Weighted Anderson clusters for a spin-½ Heisenberg strip with three sites, two squares and one hexagon per cell

Each cell n ∈ ℤ has spins aₙ, bₙ and cₙ of length ½ (ħ = 1), and

H = Σₙ [aₙ·bₙ + aₙ·cₙ + aₙ·aₙ₊₁ + bₙ·cₙ₊₁ + cₙ·aₙ₊₂].

Bound the ground-state energy per cell, e, by sharing each coupling among its copies in a finite cluster, equally and then optimally.

Gaps and percentage ranges come from the printed, rounded bounds, and the ranges are rounded outwards (lower ends down, upper ends up).

If the translates of K add up to H, then e is at least K's lowest level. All bounds are verified and rounded outwards. On the consecutive sites b₁, c₁, a₂, b₂, c₂, a₃ (written b₁…a₃), equal shares give

K = a₂·b₂ + a₂·c₂ + a₂·a₃ + b₁·c₂ + c₁·a₃.

The sectors of K begin at −(5 + 2√6)/4 ≈ −2.475 for total spin 0 (5 multiplets), −1.907 for 1 (9), −0.901 for 2 (5) and 1.25 for 3 (1). So e ≥ −2.475.

On c₁…c₃, equal shares give

K = (1/2) (a₂·b₂ + a₃·b₃ + a₂·c₂ + a₃·c₃) + a₂·a₃ + b₂·c₃ + c₁·a₃.

The sectors of K begin at −2.1813 for total spin ½ (14 multiplets), −1.874 for 3/2 (14), −0.791 for 5/2 (6) and 1.25 for 7/2 (1). So e ≥ −2.182.

The lowest multiplet has ⟨a₂·b₂⟩ = −0.197 and ⟨a₃·b₃⟩ = −0.242; ⟨a₂·c₂⟩ = −0.58 and ⟨a₃·c₃⟩ = −0.16. To first order, moving part of a positive coupling to a copy with a higher mean raises the level, though the joint optimum need not follow this for every copy. Optimizing and rounding gives

K = 0.25 a₂·b₂ + 0.75 a₃·b₃ + a₃·c₃ + a₂·a₃ + b₂·c₃ + c₁·a₃.

The sectors of K begin at −2.0582 for total spin ½, −2.0582 for 3/2, −1.168 for 5/2 and 1.25 for 7/2. So e ≥ −2.059. These shares leave c₂ out altogether. This cluster's −2.056 in the table below uses the shares before rounding.

Matrix-product states of bond dimension χ give e ≤ −1.484 (χ = 2), −1.639 (χ = 4), −1.731 (χ = 8), −1.748 (χ = 16), −1.754 (χ = 32) and −1.755 (χ = 48). For 12 of the 23 clusters tried, picked by their results, the table has the lower bound with equal shares, that level's total spin, and the bound with optimized shares. A gap is the distance to −1.755 as a fraction of |e| ≈ 1.755.

cluster | spins | states | equal shares | total spin | gap | optimized | gap | time
b₁…a₃ | 6 | 64 | −2.475 | 0 | 41% | −2.475 | 41% | 0.01 s
c₁…c₃ | 7 | 128 | −2.182 | ½ | 24% | −2.056 | 17% | 0.04 s
c₁…a₄ | 8 | 256 | −2.074 | 1 | 18% | −1.964 | 12% | 0.07 s
b₁…a₄ | 9 | 512 | −1.908 | 3/2 | 8.7% | −1.901 | 8.3% | 0.1 s
a₁…a₄ | 10 | 1024 | −1.959 | 1 | 12% | −1.894 | 7.9% | 0.2 s
b₁…b₄ | 10 | 1024 | −1.940 | 1 | 11% | −1.899 | 8.2% | 0.2 s
c₁…c₄ | 10 | 1024 | −2.046 | 0 | 17% | −1.934 | 10% | 0.2 s
c₁…a₅ | 11 | 2048 | −1.954 | ½ | 11% | −1.878 | 7.0% | 0.4 s
b₁…a₅ | 12 | 4096 | −1.928 | 0 | 9.9% | −1.871 | 6.6% | 1 s
a₁…a₅ | 13 | 8192 | −1.924 | ½ | 9.6% | −1.848 | 5.3% | 1 s
c₁…a₆ | 14 | 16384 | −1.890 | 1 | 7.7% | −1.827 | 4.1% | 3 s
b₁…c₅ | 14 | 16384 | −1.869 | 1 | 6.5% | −1.829 | 4.2% | 2 s

So −1.827 ≤ e ≤ −1.755. The lower bound comes from the row c₁…a₆, whose shares are listed below.

On c₁…a₆, the rounded shares below, listed from left to right, prove e ≥ −1.827. At the optimum, some state of the lowest level gives all copies of a term one mean. The means are uncertified.

term | copies' means at equal shares | new shares | common mean at the optimum | trial state
aₙ·bₙ | −0.35, −0.31, −0.27, −0.40 | 0.11, 0.41, 0.27, 0.21 | −0.360 | −0.353
aₙ·cₙ | −0.47, −0.28, −0.28, −0.26 | 0.01, 0.47, 0.32, 0.2 | −0.316 | −0.322
aₙ·aₙ₊₁ | −0.31, −0.30, −0.29, −0.37 | 0.19, 0.35, 0.3, 0.16 | −0.308 | −0.298
bₙ·cₙ₊₁ | −0.55, −0.51, −0.63 | 0.46, 0.39, 0.15 | −0.516 | −0.501
cₙ·aₙ₊₂ | −0.40, −0.38, −0.25, −0.38 | 0.24, 0.14, 0.45, 0.17 | −0.326 | −0.282

The classical energy is −1.25, so fluctuations deepen it by 40.4 to 46.2%. Linear spin-wave theory gives −1.6986, above [−1.827, −1.755].

With coupling J on cₙ·aₙ₊₂, the cluster c₁…c₃ has these rounded best shares. The upper bounds use χ ≤ 16.

J | equal-share bound | shares of aₙ·bₙ | aₙ·cₙ | e ≥ | e ≤
0.25 | −1.874 | 0.5, 0.5 | 0.25, 0.75 | −1.834 | −1.592
0.5 | −1.946 | 0.4, 0.6 | 0.1, 0.9 | −1.887 | −1.633
1.5 | −2.482 | 0.25, 0.75 | 0, 1 | −2.298 | −1.910
2 | −2.813 | 0.25, 0.75 | 0, 1 | −2.585 | −2.116